Consistent marginals for the spin-(3/2, ½) XX chain

Each cell n ∈ ℤ has spins aₙ and bₙ of lengths 3/2 and ½ (ħ = 1), and

H = Σₙ [aˣₙbˣₙ + aʸₙbʸₙ + bˣₙaˣₙ₊₁ + bʸₙaʸₙ₊₁].

Bound the ground-state energy per cell, e, by requiring a cluster's density matrix to look translation invariant.

Gaps and percentages come from the printed, rounded numbers, unless stated otherwise.

On the consecutive sites a₁, b₁, a₂, b₂, a₃ (written a₁…a₃), sharing each term equally among its copies gives

K = (1/2) (aˣ₁bˣ₁ + aʸ₁bʸ₁ + aˣ₂bˣ₂ + aʸ₂bʸ₂ + bˣ₁aˣ₂ + bʸ₁aʸ₂ + bˣ₂aˣ₃ + bʸ₂aʸ₃),

whose translates add up to H. The lowest sectors of K begin at −1.69846 for total Sᶻ = ±½ (46 states), −1.639 for ±3/2 (38) and −1.509 for ±5/2 (25). So e ≥ −1.69846 (bounds are verified and rounded outwards). Averaged over translations, the true state has the same reduced density matrix (marginal) on a₁b₁a₂ and a₂b₂a₃, and minimizing ⟨K⟩ under that condition raises the bound to −1.69412. To see what matters, each row below requires one more operator to have the same mean on all its copies in the cluster. Each was picked for its gain and simplicity, from up to 13 tried at that step. Any last rows that gained almost nothing are left out.

operator | copies' means in the previous optimal density matrix | e ≥ | part of the full gain so far | lost if only this row is dropped (from unrounded values)
aˣₙbˣₙ + aʸₙbʸₙ | −0.870, −0.828 | −1.69620 | 52% | 6%
(aᶻₙ)² | 0.54, 0.63, 0.54 | −1.69445 | 92% | 40%
bˣₙaˣₙ₊₁ + bʸₙaʸₙ₊₁ | −0.843, −0.851 | −1.69421 | 98% | 6%

The multipliers of these conditions add terms that cancel between translates. Rounded, they give the certificate

K′ = 0.44 (aˣ₁bˣ₁ + aʸ₁bʸ₁) + 0.56 (aˣ₂bˣ₂ + aʸ₂bʸ₂) + 0.56 (bˣ₁aˣ₂ + bʸ₁aʸ₂) + 0.44 (bˣ₂aˣ₃ + bʸ₂aʸ₃) − 0.02 (aᶻ₁)² + 0.04 (aᶻ₂)² − 0.02 (aᶻ₃)².

The lowest sectors of K′ begin at −1.69421 for total Sᶻ = ±½, −1.651 for ±3/2 and −1.550 for ±5/2. So e ≥ −1.69421. The full −1.69412 uses all the conditions, in a separate certificate.

On b₁…b₄, equal shares give −1.7336, and equal marginals on b₁…b₃ and b₂…b₄ give −1.6868.

operator | copies' means in the previous optimal density matrix | e ≥ | part of the full gain so far | lost if only this row is dropped (from unrounded values)
aˣₙbˣₙ + aʸₙbʸₙ | −0.83, −0.83, −0.94 | −1.7133 | 43% | 55%
bˣₙaˣₙ₊₁ + bʸₙaʸₙ₊₁ | −0.93, −0.79, −0.82 | −1.6880 | 97% | 55%
(aᶻₙ)² | 0.588, 0.633, 0.588 | −1.6875 | 99% | 1%

Rounded, the multipliers of these conditions give

K″ = 0.45 (aˣ₂bˣ₂ + aʸ₂bʸ₂) + 0.5 (aˣ₃bˣ₃ + aʸ₃bʸ₃) + 0.05 (aˣ₄bˣ₄ + aʸ₄bʸ₄) + 0.05 (bˣ₁aˣ₂ + bʸ₁aʸ₂) + 0.5 (bˣ₂aˣ₃ + bʸ₂aʸ₃) + 0.45 (bˣ₃aˣ₄ + bʸ₃aʸ₄).

The multiplier of (aᶻₙ)² rounds to zero. The lowest sectors of K″ begin at −1.68812 for total Sᶻ = ±½, −1.654 for ±3/2 and −1.578 for ±5/2. So e ≥ −1.6882. The last row's −1.6875 uses the multipliers before rounding, and the full −1.6868 uses all the conditions, in separate certificates.

Matrix-product states of bond dimension χ give e ≤ −1.652 (χ = 2), −1.662 (χ = 4) and −1.664 (χ = 8 to 32). The best product state found has −1.500, so the correlation energy is about 0.164. The table's three lower bounds impose no condition, equal means for the terms of H, and equal marginals. The gap from the third to −1.664 is given relative to the correlation energy.

best cluster tried of each length | states | no condition | terms of H | marginals | gap | time
a₁b₁a₂ | 32 | −1.733 | −1.733 | −1.733 | 42% | 0.05 s
a₁…b₂ | 64 | −1.761 | −1.733 | −1.733 | 42% | 0.09 s
a₁…a₃ | 256 | −1.69846 | −1.696 | −1.69412 | 18% | 0.3 s
a₁…b₃ | 512 | −1.724 | −1.696 | −1.694 | 18% | 0.5 s
b₁…b₄ | 1024 | −1.7336 | −1.6880 | −1.6868 | 14% | 3 s

Hence −1.6868 ≤ e ≤ −1.664. The lower bound comes from the marginals on b₁…b₄, by a separate certificate that is not printed. On b₁…b₄, operators outside H close 5% of the gap left at −1.6880.

uncertified mean | optimum on 5 spins | on 7 | trial state
aˣₙbˣₙ + aʸₙbʸₙ | −0.847 | −0.843 | −0.832
bˣₙaˣₙ₊₁ + bʸₙaʸₙ₊₁ | −0.847 | −0.843 | −0.832
(aᶻₙ)² | 0.598 | 0.610 | 0.632

The optimum has entropy 1.00 bits on a₁…a₃ but 1.82 on a₁b₁a₂, a drop that no translation-invariant state can have. On b₁…b₄ the drop is 0.86 bits.